Moments of a positive wave function for a sextic potential in two dimensions

(a) A particle in two dimensions has H = −∇² + V with V = r⁶/4 + r⁴ − 2r² (ħ²/2m = 1). E₀ is its lowest energy with angular momentum ℓ = 2. Enclose E₀ by the method of Handy and Bessis, with no trial state.
(b) As in (a), with V = 4r⁶ + 4r⁴ − 2r².

Bounds are rounded outwards (lower ones down, upper ones up). Gaps and percentages come from the rounded numbers as printed.

(a) Writing ψ = r²e^(2iθ)f(r) makes f a radial function in 6 dimensions, with ∇²f = f″ + 5f′/r and weight r⁵.

The lowest eigenfunction f is positive, so μₙ = (r²ⁿ e^(−r⁴/8 − r²/2), f) are moments of a positive measure; set μ₀ = 1. Moving H onto the test function gives Eμₙ = (H(r²ⁿ e^(−r⁴/8 − r²/2)), f), which fixes each next moment.

Eμ₀ = 6μ₀ + μ₁ gives μ₁ = E − 6. Now μ₁ ≥ 0, that is E ≥ 6.

Eμ₁ = −12μ₀ + 10μ₁ + 3μ₂ gives μ₂ = (E² − 16E + 72)/3. By Cauchy–Schwarz, μ₀μ₂ − μ₁² ≥ 0, that is −E² + 10E − 18 ≥ 0. Its real zeros are near 2.35 and 7.6458. It is negative for E ≥ 7.65, so E₀ < 7.65.

Eμ₂ = −32μ₁ + 14μ₂ + 5μ₃ gives μ₃ = (E³ − 30E² + 392E − 1584)/15. By Cauchy–Schwarz, μ₁μ₃ − μ₂² ≥ 0, that is −E⁴ + 26E³ − 142E² − 144E + 1296 ≥ 0. Its real zeros are near −2.77, 3.55, 7.42053 and 17.8. It is negative on [6, 7.42], so E₀ > 7.42.

Eμ₃ = −60μ₂ + 18μ₃ + 7μ₄ gives μ₄ = (E⁴ − 48E³ + 1232E² − 13440E + 50112)/105. By Cauchy–Schwarz, μ₂μ₄ − μ₃² ≥ 0, that is −E⁶ + 50E⁵ − 714E⁴ + 1888E³ + 14176E² − 77184E + 238464 ≥ 0. Its real zeros are near −5.25, 7.52810, 18.1 and 26.0. It is negative on [7.529, 7.65], so E₀ < 7.529.

So 7.420 ≤ E₀ ≤ 7.529, a gap of 1.3% of the height above the bottom of the well (8.32). Numerically (uncertified) E₀ ≈ 7.4913. On the same scale the lower bounds 6.000 and 7.420 miss it by 18% and 0.86%, and the upper bounds 7.650 and 7.529 by 1.9% and 0.45%.

(b) The lowest eigenfunction f is positive, so μₙ = (r²ⁿ e^(−r⁴/2 − r²/2), f) are moments of a positive measure; set μ₀ = 1. Moving H onto the test function gives Eμₙ = (H(r²ⁿ e^(−r⁴/2 − r²/2)), f), which fixes each next moment.

Eμ₀ = 6μ₀ + 13μ₁ gives μ₁ = (E − 6)/13. Now μ₁ ≥ 0, that is E ≥ 6.

Eμ₁ = −12μ₀ + 10μ₁ + 21μ₂ gives μ₂ = (E² − 16E + 216)/273. By Cauchy–Schwarz, μ₀μ₂ − μ₁² ≥ 0, that is −2E² + 11E + 513 ≥ 0. Its real zeros are near −13.5 and 19.000. It is negative for E ≥ 19.1, so E₀ < 19.1.

Eμ₂ = −32μ₁ + 14μ₂ + 29μ₃ gives μ₃ = (E³ − 30E² + 1112E − 7056)/7917. By Cauchy–Schwarz, μ₁μ₃ − μ₂² ≥ 0, that is −2E⁴ + 43E³ + 1795E² − 21960E − 115992 ≥ 0. Its real zeros are near −26.0, −4.08, 14.930 and 36.6. It is negative on [6, 14.9], so E₀ > 14.9.

So 14.9 ≤ E₀ ≤ 19.1, a gap of 25% of the height above the bottom of the well (16.9). Numerically (uncertified) E₀ ≈ 16.71. On the same scale the lower bounds 6.0 and 14.9 miss it by 63% and 11%, and the upper by 14%.